First stop band of a dielectric stack of three layers

An infinite stack of period 1 has thicknesses d = 0.6, 0.2 and 0.2 and permittivities ε = 2.25, 3 and 12. Let ν be the period over the vacuum wavelength, and λ = (2πν)². At normal incidence −(p u′)′ = λ w u, with p = 1 and w = ε. Bound the edges ν₁ and ν₂ of the first gap.

Bounds are rounded outwards (lower ones down, upper ones up). Percentages come from the printed numbers, and those after “at least” are rounded down.

The edges are the two lowest antiperiodic eigenvalues λⱼ = 1/xⱼ, and by Hadamard's theorem the period's transfer matrix has (2 + tr T)/4 = Π(1 − λxⱼ). A layer with r = d/p, m = wd and φ² = λrm multiplies (u, pu′) by [[cos φ, r sin φ/φ], [−λm sin φ/φ, cos φ]]. The running product T is a power series with exact rational coefficients, shown here cut short and rounded:

through layer | r | m | T₁₁ | T₁₂ | T₂₁ | T₂₂
1 | 0.6 | 1.35 | 1 − 0.405λ + 0.0273375λ² | 0.6 − 0.081λ | −1.35λ + 0.18225λ² | 1 − 0.405λ + 0.0273375λ²
2 | 0.2 | 0.6 | 1 − 0.735λ + 0.0940875λ² | 0.8 − 0.202λ | −1.95λ + 0.51825λ² | 1 − 0.825λ + 0.10804λ²
3 | 0.2 | 2.4 | 1 − 1.365λ + 0.41494λ² | 1 − 0.575λ | −4.35λ + 2.9423λ² | 1 − 2.985λ + 0.95404λ²

The full, unrounded product has
(2 + tr T)/4 ≈ 1 − 1.0875 λ + 0.342244 λ² − 0.0428335 λ³ + 0.00287378 λ⁴ − 0.000120031 λ⁵ + …

The xⱼ are the Green's operator's eigenvalues, all positive, and Newton's identities give its traces sₙ = Σ xⱼⁿ:
s₁ = Σr Σm/4 = 1×4.35/4 = 1.0875
s₂ ≈ 1.0875 s₁ − 0.342244 × 2 ≈ 0.498168
s₃ ≈ 1.0875 s₂ − 0.342244 s₁ + 0.0428335 × 3 ≈ 0.298068
s₄ ≈ 1.0875 s₃ − 0.342244 s₂ + 0.0428335 s₁ − 0.00287378 × 4 ≈ 0.188740
s₅ ≈ 1.0875 s₄ − 0.342244 s₃ + 0.0428335 s₂ − 0.00287378 s₁ + 0.000120031 × 5 ≈ 0.122056

Since x₁ ≤ s₁, ν₁ ≥ 0.152 (Lyapunov, Krein). The ratio sₙ/sₙ₋₁ bounds x₁ from below, being a weighted mean of the xⱼ. Likewise the roots of (s₃ − xs₂)(s₅ − xs₄) = (s₄ − xs₃)² are Ritz values, and bound x₁ and x₂ from below. From these s₂ to s₅, x² − 0.87786x + 0.14638 ≈ 0, so x₁ ≥ 0.65405 and x₂ ≥ 0.223. Each leaves less of s₅ for the other: x₁⁵ + x₂⁵ ≤ s₅, with x₂ ≤ x₁, gives x₁ ≤ 0.65603 and x₂ ≤ 0.299. The exact traces confirm all four. Without rounding, in terms of ν = 1/(2π√x), and ending at other traces, against a true gap of about 0.119617 (uncertified, from the roots of 2 + tr T):

last trace | ν₁ | ν₂ | share of the gap proved
1 | ≥ 0.152 | ≥ 0.215 | none
2 | [0.189, 0.236] | ≥ 0.225 | none
3 | [0.194, 0.206] | ≥ 0.240 | 28.4%
4 | [0.1960, 0.1989] | [0.259, 0.488] | 50.2%
5 | [0.19650, 0.19680] | [0.291, 0.337] | 78.8%
6 | [0.196572, 0.196594] | [0.3100, 0.3193] | 94.8%
7 | [0.1965785, 0.1965799] | [0.3150, 0.3167] | 99.0%
8 | [0.1965789, 0.1965790] | [0.31600, 0.31628] | 99.8%
9 | [0.1965789, 0.1965790] | [0.316163, 0.316210] | 99.97%

Nine traces take 24 ms and forbid 0.1965790 < ν < 0.316163, a band 47% as wide as its central frequency. By their upper bounds, the two edges supply at least 60% and 23% of s₁, and 94% and 5.4% of s₃. The travel time is Σ√(rm) ≈ 0.900 + 0.346 + 0.693, so Bragg's condition gives ν ≈ 0.258, inside the gap.